Weighted clusters for a Kitaev–Heisenberg-type model on the honeycomb lattice, J = −0.1

Spins 1/2 with Pauli matrices σ = (X, Y, Z) sit on the infinite honeycomb lattice. Its 2D cell has six sites (A1 to A6), and A4(0,−1) is A4 shifted by (0,−1) cells. Each cell's nine bonds are equivalent, with K = 1: x-bonds A1–A2, A3–A4, A5–A6; y-bonds A1–A4(0,−1), A2–A5(1,−1), A3–A6(1,0); z-bonds A1–A6, A2–A3, A4–A5.
H = Σ K σᵞᵢσᵞⱼ + J Σ σᵢ·σⱼ counts each bond once, with J = −0.1. Here γ is the bond's own axis. Bound the ground-state energy per site, e.

Bounds are rounded outwards (lower ones down, upper ones up). Unless stated otherwise, gaps and percentages come from the printed numbers.

Let k be the mean of ⟨σᵞσᵞ⟩ over the bonds and c that of ⟨σ·σ⟩ over the bonds. Then e = 1.5 k − 0.15 c. A symmetry that permutes the bonds' axes permutes X, Y and Z with them, by a rotation that includes time reversal if the permutation is odd. One bond is diagonal in Bell states, with levels −0.7, −1.1, 0.9, 0.9. Term by term, e ≥ −(3/2) × 1.1 = −1.6500.

Any state bounds e from above. These repeat a unit along the given cell vectors, perhaps with commuting or disjoint gates on top, so that interval arithmetic can evaluate them on the infinite lattice.
optimized unit | repeated by | e ≤
twelve unentangled spins | (1,0) (1,−2) | −0.5052
twelve spins with 18 commuting gates exp(−iθSᶻSᶻ), one a bond, in local axes | (1,0) (1,−2) | −0.7201
two 12-site clusters | (2,0) (0,2) | −0.7246
two 12-site clusters joined by six 4-site gates | (2,0) (0,2) | −0.7552

For Anderson's cluster bound, spread one cell's total couplings, 9 for k and −0.9 for c, over the matching terms in a cluster, to make an operator W. Averaged over its symmetry copies, ⟨W⟩ = 6e in the ground state, so e ≥ λ/6 for its lowest eigenvalue λ. The weights can be tuned, and other terms added with weights that cancel over equivalent places, since neither changes that average. These are six of 30 clusters tried with tuned weights, each the best trade-off of bound and simplicity in its size range, except II, picked as a weaker contrast:
I, A1 with its three neighbours: A1, A2, A6, A4(0,−1)
II, a hexagon: A1, A2, A3, A4, A5, A6
III, A1 with its three neighbours and three further sites: A1, A2, A6, A4(0,−1), A3(−1,0), A5(0,−1), A2(−1,0)
IV, a hexagon with three of its six neighbours: A1, A2, A3, A4, A5, A6, A2(−1,1), A4(0,−1), A6(1,0)
V, A1 with its three neighbours and seven further sites: A1, A2, A6, A4(0,−1), A3(−1,0), A5(0,−1), A2(−1,0), A5, A3(0,−1), A3, A5(1,−1)
VI, A1 with its three neighbours and eight further sites: A1, A2, A6, A4(0,−1), A5, A3(0,−1), A3(−1,0), A5(0,−1), A3, A5(1,−1), A4, A6(1,−1)

The table has certified lower bounds on e, with the number of free weights in brackets. The gap is from a row's best bound to the best trial state's energy, relative to that energy's magnitude, 0.7552.
cluster | sites | bonds | equal weights | tuned weights | added pair terms | added four-site terms | gap | seconds
I | 4 | 3 | −0.9382 | none free | none free | none free | 24% | <0.1
II | 6 | 6 | −0.9843 | none free | −0.9506 (1) | none free | 26% | 0.2
III | 7 | 7 | −0.9583 | −0.9129 (6) | −0.8609 (27) | −0.8486 (167) | 12% | 2
IV | 9 | 9 | −0.9001 | −0.8861 (2) | −0.8397 (10) | −0.8298 (45) | 9.9% | 3
V | 11 | 11 | −0.9171 | −0.8696 (10) | −0.8251 (77) | not run | 9.3% | 15
VI | 12 | 13 | −0.9144 | −0.8604 (12) | −0.8226 (94) | not run | 8.9% | 38
On VI, tuned weights close 34% of the gap from −0.9144 and added pair terms 24%. The 4 sites of I beat the 6 of II by 0.0124.

Number the sites of VI from 1 to 12. Each row's terms share its weight evenly.
for | terms | equal weight | mean in a ground state of that W | tuned weight
k | 1–2 | 9/13 | −0.464 | 1.564
k | 1–3, 1–4 | 18/13 | −0.428 | 2.845
k | 2–9, 2–10 | 18/13 | −0.554 | 1.429
k | 3–5, 4–6 | 18/13 | −0.438 | 1.311
k | 3–7, 4–8 | 18/13 | −0.755 | 0.956
k | 5–11, 6–12 | 18/13 | −0.705 | 0.409
k | 9–11, 10–12 | 18/13 | −0.602 | 0.486
c | 1–2 | −9/130 | 0.700 | −0.137
c | 1–3, 1–4 | −9/65 | 0.260 | −0.255
c | 2–9, 2–10 | −9/65 | 0.165 | −0.168
c | 3–5, 4–6 | −9/65 | −0.119 | −0.145
c | 3–7, 4–8 | −9/65 | 0.753 | −0.074
c | 5–11, 6–12 | −9/65 | 0.697 | −0.046
c | 9–11, 10–12 | −9/65 | 0.376 | −0.075
Equal weights let k be −0.755 on 3–7 but −0.428 on the equivalent 1–3. Tuning gives these two terms the weights 0.48 and 1.4, and both means become −0.540 in a mixture of the tuned W's lowest states. With these rounded weights, interval Cholesky factorization proves W ≥ −5.1621, so e ≥ −0.8604.

That optimum still tells apart operators that the lattice makes equivalent. Added terms equalize the sets (a), (b) and (c) in turn, each the best of up to four tried, using 35 of the 82 further free weights.
set | added terms | mean just before its turn | weight
(a) | X₁X₅, X₁X₆ | −0.155 | 0.159
(a) | Y₁Y₆, Z₁Z₅ | −0.151 | −0.159
(a) | Y₁Y₇, Z₁Z₈ | −0.304 | 0.142
(a) | Y₁Y₈, Z₁Z₇ | −0.216 | −0.156
(a) | X₁X₉, X₁X₁₀ | −0.201 | −0.187
(a) | Y₁Y₁₀, Z₁Z₉ | −0.218 | 0.153
(a) | X₂X₃, X₂X₄ | −0.206 | 0.081
(a) | Y₂Y₄, Z₂Z₃ | −0.232 | 0.189
(a) | X₂X₁₁, X₂X₁₂ | −0.100 | 0.183
(a) | Y₂Y₁₂, Z₂Z₁₁ | −0.179 | −0.01
(a) | Y₃Y₄, Z₃Z₄ | −0.277 | 0.151
(a) | X₄X₁₂, X₃X₁₁ | −0.176 | −0.021
(a) | Y₄Y₁₂, Z₃Z₁₁ | −0.049 | 0.117
(a) | X₆X₈, X₅X₇ | −0.404 | −0.174
(a) | Y₅Y₇, Z₆Z₈ | −0.482 | −0.159
(a) | X₆X₁₀, X₅X₉ | −0.109 | −0.032
(a) | Y₆Y₁₀, Z₅Z₉ | −0.116 | −0.054
(a) | Y₇Y₈, Z₇Z₈ | 0.238 | −0.04
(a) | Y₉Y₁₀, Z₉Z₁₀ | −0.351 | −0.183
(b) | Y₁Y₅, Z₁Z₆ | 0.051 | −0.013
(b) | X₁X₇, X₁X₈ | 0.027 | −0.029
(b) | Y₁Y₉, Z₁Z₁₀ | 0.057 | −0.028
(b) | Y₂Y₃, Z₂Z₄ | 0.107 | 0.082
(b) | Y₂Y₁₁, Z₂Z₁₂ | 0.011 | −0.008
(b) | X₃X₄ | 0.086 | 0.009
(b) | Y₃Y₁₁, Z₄Z₁₂ | 0.039 | 0.002
(b) | Y₆Y₈, Z₅Z₇ | 0.093 | −0.001
(b) | Y₅Y₉, Z₆Z₁₀ | −0.024 | 0.001
(b) | X₇X₈ | −0.256 | −0.015
(b) | X₉X₁₀ | 0.138 | 0
(c) | X₁X₁₁, X₁X₁₂ | 0.103 | 0.029
(c) | Y₁Y₁₂, Z₁Z₁₁ | 0.098 | −0.036
(c) | X₂X₅, X₂X₆ | 0.124 | 0.162
(c) | Y₂Y₆, Z₂Z₅ | 0.061 | −0.235
(c) | Y₃Y₈, Z₄Z₇ | 0.062 | −0.201
(c) | Y₄Y₇, Z₃Z₈ | 0.148 | 0.267
(c) | X₄X₁₀, X₃X₉ | 0.049 | −0.223
(c) | Y₄Y₁₀, Z₃Z₉ | 0.133 | 0.237
The 14 earlier weights are now 1.686, 3.139, 1.511, 1.262, 1.227, 0.087, 0.088, −0.102, −0.167, −0.192, −0.181, −0.174, −0.038, −0.046. With this rounding, W ≥ −4.9709, so e ≥ −0.8285, a gain of 0.0319. With unrounded weights, the three steps bring 80%, 7% and 13% of the gain. The table's −0.8226 comes from a separate certificate, with all 94 free weights tuned to seven decimals.

The best lower bound is the table's entry for VI with added pair terms, whose certificate isn't printed. So −0.8226 ≤ e ≤ −0.7552, which is 0.2500 to 0.3174 below the unentangled state's −0.5052. Diagonalizing 12 sites with periods (1,0) (1,−2) gives an uncertified −0.8384, which the lower bound rules out for the infinite lattice.
uncertified mean | optimum of cluster VI | best trial state | difference × coefficient in e
k | −0.5298 | −0.4877 | 0.0632
c | 0.1855 | 0.1577 | 0.0042
The last column adds up to 0.0674, which is cluster VI's gap.

Retuning cluster V, without added terms, at other values of J gives these bounds, beside its uncertified means:
J | e ≥ | k | c
−0.7 | −1.3000 | −0.47 | 0.56
−0.5 | −1.1392 | −0.50 | 0.51
−0.3 | −0.9947 | −0.53 | 0.45
0.1 | −1.0414 | −0.54 | −1.49
0.3 | −1.4948 | −0.54 | −1.52
0.7 | −2.4141 | −0.53 | −1.54
Used as a trial state at another J, the original ground state has energy e + (1.5 c)(J + 0.1), which can't be below that row's bound. Since e ≤ −0.7552, J = 0.1 gives c ≥ (−1.0414 + 0.7552)/0.3 ≥ −0.954 and J = −0.7 gives c ≤ (−1.3000 + 0.7552)/(−0.9) ≤ 0.606.